Delsarte–Yudin bounds for 17 particles on the sphere S¹⁴ with the Coulomb repulsion 1/r

N = 17 classical particles lie on the unit sphere in ℝ¹⁵, and r is the chord between two. The energy E sums 1/r over all 136 pairs, and E₀ is its minimum.

Bounds are rounded outwards (lower ones down, upper ones up). Gaps come from the printed bounds.

With t = x·y = 1 − r²/2, a pair has f(t) = 1/(2 − 2t)^(1/2). The zonal polynomials of S¹⁴ are P₁ = t, P₂ = (15t² − 1)/14, P₃ = (17t³ − 3t)/14, P₄ = (323t⁴ − 102t² + 3)/224, … By the addition theorem, each structure factor S_k = 1 + (2/17) Σ_pairs P_k(t) is a sum of squares. For h = Σ c_k P_k,
E = 144.5 c₀ − 8.5 h(1) + Σ_pairs (f − h) + 8.5 Σ_(k≥1) c_k S_k,
so E₀ ≥ 144.5 c₀ − 8.5 h(1) if h ≤ f and c₁, c₂, … ≥ 0.

Where should h touch f? The uniform moments are ⟨t^j⟩ = 0, 1/15, 0, … If S₁ to S_m vanished, a particle's 16 partners would have Σ t^j = 17⟨t^j⟩ − 1 = −1, 2/15, −1, … up to j = m. Rule m, the Gauss or Radau quadrature for these sums, puts w partners at each root t of a polynomial. As f's derivatives are nonnegative, its Hermite interpolant there is an h ≤ f. Each has c_k ≥ 0, and proves E₀ ≥ 8.5 Σ w f. The last column is the rule's own 1 + Σ w P_(m+1)(t), which no real configuration can make negative. All entries are calculated from the unrounded t and w.
m | polynomial | t (w) | f(t) | lower bound | S_(m+1)
1 | 16t + 1 | −1/16 (16) | 0.6860 | 93.295 | −0.076
2 | (t + 1)(225t + 13) | −1 (0.08), −0.058 (15.92) | 0.5000, 0.6875 | 93.3754 | 1.1
At m = 3, 15t² + 210t + 13 has a root outside (−1, 1). Rule 2 has S₄ = 1.3, S₅ = 0.86, S₆ = 1.0, S₇ = 0.94, S₈ = 1.1, and nothing negative up to k = 14, so by duality those degrees add nothing.

For an explicit h of degree 2, round the nodes to −1, −0.05, −0.05 (doubled where h is tangent). Calculated unrounded and shown to 6 decimals, f's divided differences are
order 0: 0.5, 0.690066, 0.690066
order 1: 0.200069, 0.328603
order 2: 0.135299
h = 0.5 + 0.200069(t + 1) + 0.135299(t + 1)(t + 0.05)
= 0.706834 + 0.342133t + 0.135299t²
= 0.715854 + 0.342133 P₁ + 0.126279 P₂.
Here f − h = (t + 1)(t + 0.05)² f⁽³⁾(ξ)/6 ≥ 0, h(1) = 1.18427 and E₀ ≥ 93.374.

The best of 1000 numerical descents has, numerically, 2 kinds of site (9 + 8). Its pairs lie at t = −1/7 (×28), −1/8 (×36), 0 (×72), where f = 0.6614, 0.6667, 0.7071. Its verified energy gives 93.3754 ≤ E₀ ≤ 93.4320. Random positions average 98.979, so the correlation energy (the amount that the upper bound saves) is 5.547. Relative to the correlation energy, the gap is 2.5% at degree 1 and 1.0% at 2.

Of the remaining gap of 0.0566, Σ (f − h) supplies 99.9% (all shares are uncertified, and from unrounded values). Here the trial's pairs are assigned to the relaxed optimum's nearest shell in t:
r | partners, relaxed | partners, trial | share of gap
1.454 | 15.9 | 16 | 99.9%
2.000 | 0.080 | 0 | 0%
The S_k supply 0.1%. Forbidding P_k at degree 2 adds the last column to the relative gap. A 0 means zero within the solvers' tolerance.
k | c_k | relaxed S_k | trial S_k | share of gap | loss
1 | 0.340 | 0 | 0 | 0% | 457%
2 | 0.125 | 0 | 7.5×10⁻⁵ | 0.1% | 1.4%

No slack term can exceed the gap, so a ground state has every r ≥ 1.07 (by interval bounds on the last f − h; the trial's least is 1.414) and S₁ ≤ 0.0566/(8.5c₁) ≤ 0.020, or |Σx| ≤ 0.59.